Error bounds on the valence population of H in germane

Germane, GeH₄, is a regular tetrahedron with twofold axes x, y and z. It has Ge–H = 1.54 Å. Ĥ is the Coulomb Hamiltonian of 8 electrons (28 more are frozen) in 8 orbitals: 4a₁² 4t₂⁶ of Hartree–Fock (RHF) in cc-pVDZ, and the 4 virtual combinations closest to the STO-3G space. Its rounded integrals define a finite-basis problem, not the continuum one. Energies are in mEh, with totals counted from E(RHF) = −2077.643 Eh. The Fock levels are 4a₁ −738 (59% on Ge), 4t₂ −471 (60% on H), 5a₁ 384 (60% on H) and 5t₂ 431 (61% on Ge). Percentages are uncertified weights of orbitals on sets of like atoms and, below, of vectors in excitations i → a of the RHF determinant (only the largest are listed).

ψ is the lowest of 468 ¹A states (in D₂), and A is the valence population of H, the number of electrons in its atomic orbital, averaged over the 4 such atoms. Operators are projected on these states. Atomic orbitals are the valence STO-3G functions, projected on the active orbitals and Löwdin-orthogonalized. Enclose ⟨A⟩ in ψ from the means E, a and standard deviations σ, Δ of Ĥ, A in trial states φ: Ritz vectors in the Hartree–Fock determinant's Krylov spaces. A sharp floor under the second level may be used. Bounds are rounded outwards. Widths are taken from the printed bounds; other table entries, intermediate steps and diagnostics use unrounded values.

As an exception, ratios quoted in the text come from the printed numbers. Bounds on sin θ and the margin after ± are rounded up, and the worst-case cos θ down.

The one-electron matrix of A has the rounded eigenvalues 0 (×4), 0.25 (×4). Filling the unrounded ones from either end with 4 pairs gives A₋ = 0 ≤ A ≤ A₊ = 2. Shell by shell, RHF gives 2×0.1003 (4a₁) + 6×0.1514 (4t₂) ≈ 1.109. The determinant's Δ² = 6×0.122² (4t₂ → 5t₂) + 2×0.123² (4a₁ → 5a₁) ≈ 0.346², and its σ² = 254² is 37% 4t₂² → 5t₂², 22% 4a₁ 4t₂ → 5a₁ 5t₂ and 19% 4t₂² → 5a₁ 5t₂. The second ¹A level (87% 4t₂ → 5t₂), rounded down, is β = 531. A verified Cholesky factorization of Ĥ − β plus a rank-one term proves that only ψ lies below it (this step needs the whole matrix, and is not timed below).

Write ψ = φ cos θ + χ sin θ, with χ ⊥ φ. Any admixture of levels above β adds to the spread of φ's energy, so (Temple, Eckart) tan θ ≤ σ/(β − E), which for Krylov 2 is 81.86/(531 + 49.9): at worst, sin θ = 0.1396 and cos θ = 0.9902. If B ⪰ 0 has mean b in φ, Cauchy–Schwarz gives ⟨B⟩ ≥ ⟨ψ|B|φ⟩²/b ≥ (b cos θ − Δ sin θ)²/b for a positive bracket (Weinhold). Here a = 1.107 and Δ = 0.3054. For B = A the bracket is 1.107×0.9902 − 0.3054×0.1396 = 1.054, so ⟨A⟩ ≥ 1.054²/1.107 ≈ 1.00. For B = 2 − A the bracket is 0.893×0.9902 − 0.3054×0.1396 = 0.842, so ⟨A⟩ ≤ 2 − 0.842²/0.893 ≈ 1.21. Without Δ, the bound a ± (A₊ − A₋) sin θ = 1.107 ± 0.280 is 2.7 times as wide.

The same steps for each trial state, with the milliseconds taken to find it, give:
φ | dimension | ms | E | σ | a | Δ | sin θ ≤ | lower | upper
RHF | 1 | <0.1 | 0.0 | 254 | 1.109 | 0.346 | 0.432 | 0.65 | 1.52
Krylov 2 | 2 | 0.3 | −49.9 | 81.9 | 1.107 | 0.305 | 0.140 | 1.00 | 1.21
Krylov 4 | 4 | 0.5 | −53.5 | 9.87 | 1.104 | 0.303 | 0.0169 | 1.093 | 1.115
Krylov 6 | 6 | 0.7 | −53.5 | 2.22 | 1.1019 | 0.304 | 0.00381 | 1.0995 | 1.1042
Krylov 8 | 8 | 0.9 | −53.5 | 0.533 | 1.1011 | 0.304 | 0.000912 | 1.1005 | 1.1017
Krylov 12 | 12 | 1 | −53.5 | 0.0245 | 1.100966 | 0.304 | 4.20×10⁻⁵ | 1.100940 | 1.100992

The RHF value, 1.1088217, is first excluded by Krylov 6, and Krylov 12 proves that correlation in this space lowers ⟨A⟩ by 0.007829 to 0.007882. The net charge on H, 1 − ⟨A⟩, lies in [−0.100992, −0.100940]. The width at Krylov 12 is 0.66% of 0.00785, the distance from RHF's 1.10882 to the uncertified true 1.10097.

Diagonalization (uncertified) gives E₀ = −53.51 and ⟨A⟩ = 1.1009660, and locates the slack. For some of the trial states, the table compares the bound on sin θ that an exact E₀ would allow with the true value, and then shows what the error χ is made of and how much it changes ⟨A⟩:
φ | E − E₀ | Eckart's √((E − E₀)/(β − E₀)) | true sin θ | χ | unsigned cosine of χ and (A − a)φ | linear term, sin 2θ ⟨χ, Aφ⟩ | ⟨A⟩ − a
Krylov 2 | 3.6 | 0.079 | 0.049 | 57% doubles | 0.20 | −0.0060 | −0.0061
Krylov 4 | 0.054 | 0.0097 | 0.0066 | 39% singles | 0.65 | −0.0026 | −0.0026
Krylov 6 | 0.0030 | 0.0023 | 0.0017 | 76% singles | 0.88 | −0.00090 | −0.00090
Krylov 8 | 0.00014 | 0.00050 | 0.00034 | 56% singles | 0.72 | −0.00015 | −0.00015

At Krylov 4, the bound on sin θ is 2.6 times the truth: it allows for an error only 585 above E₀, while the root-mean-square excitation is 1490.

With Krylov 12's sin θ ≤ 4.20×10⁻⁵, other observables are bounded too:
observable | range | RHF | a | Δ | lower | upper
valence s population of Ge, the number of electrons in that atomic orbital | [0, 2] | 1.1973 | 1.20919 | 0.675 | 1.20913 | 1.20925
number of promoted electrons, the total occupation of the orbitals that RHF leaves empty | [0, 8] | 0 | 0.090494 | 0.423 | 0.090458 | 0.090530

Varying Ge–H, with new orbitals, Krylov 12 gives:
Ge–H | β − E | σ | sin θ ≤ | range | a | Δ | lower | upper
1.30 Å | 710 | 0.0195 | 2.74×10⁻⁵ | [0, 2] | 1.096128 | 0.324 | 1.096109 | 1.096146
1.54 Å | 585 | 0.0245 | 4.20×10⁻⁵ | [0, 2] | 1.100966 | 0.304 | 1.100940 | 1.100992
1.80 Å | 444 | 0.0493 | 0.000111 | [0, 2] | 1.10188 | 0.281 | 1.10181 | 1.10195
2.10 Å | 287 | 0.146 | 0.000510 | [0, 2] | 1.09999 | 0.251 | 1.09973 | 1.10025
2.50 Å | 147 | 0.640 | 0.00436 | [0, 2] | 1.1003 | 0.210 | 1.0984 | 1.1022

So ⟨A⟩ rises at each step up to 1.80 Å.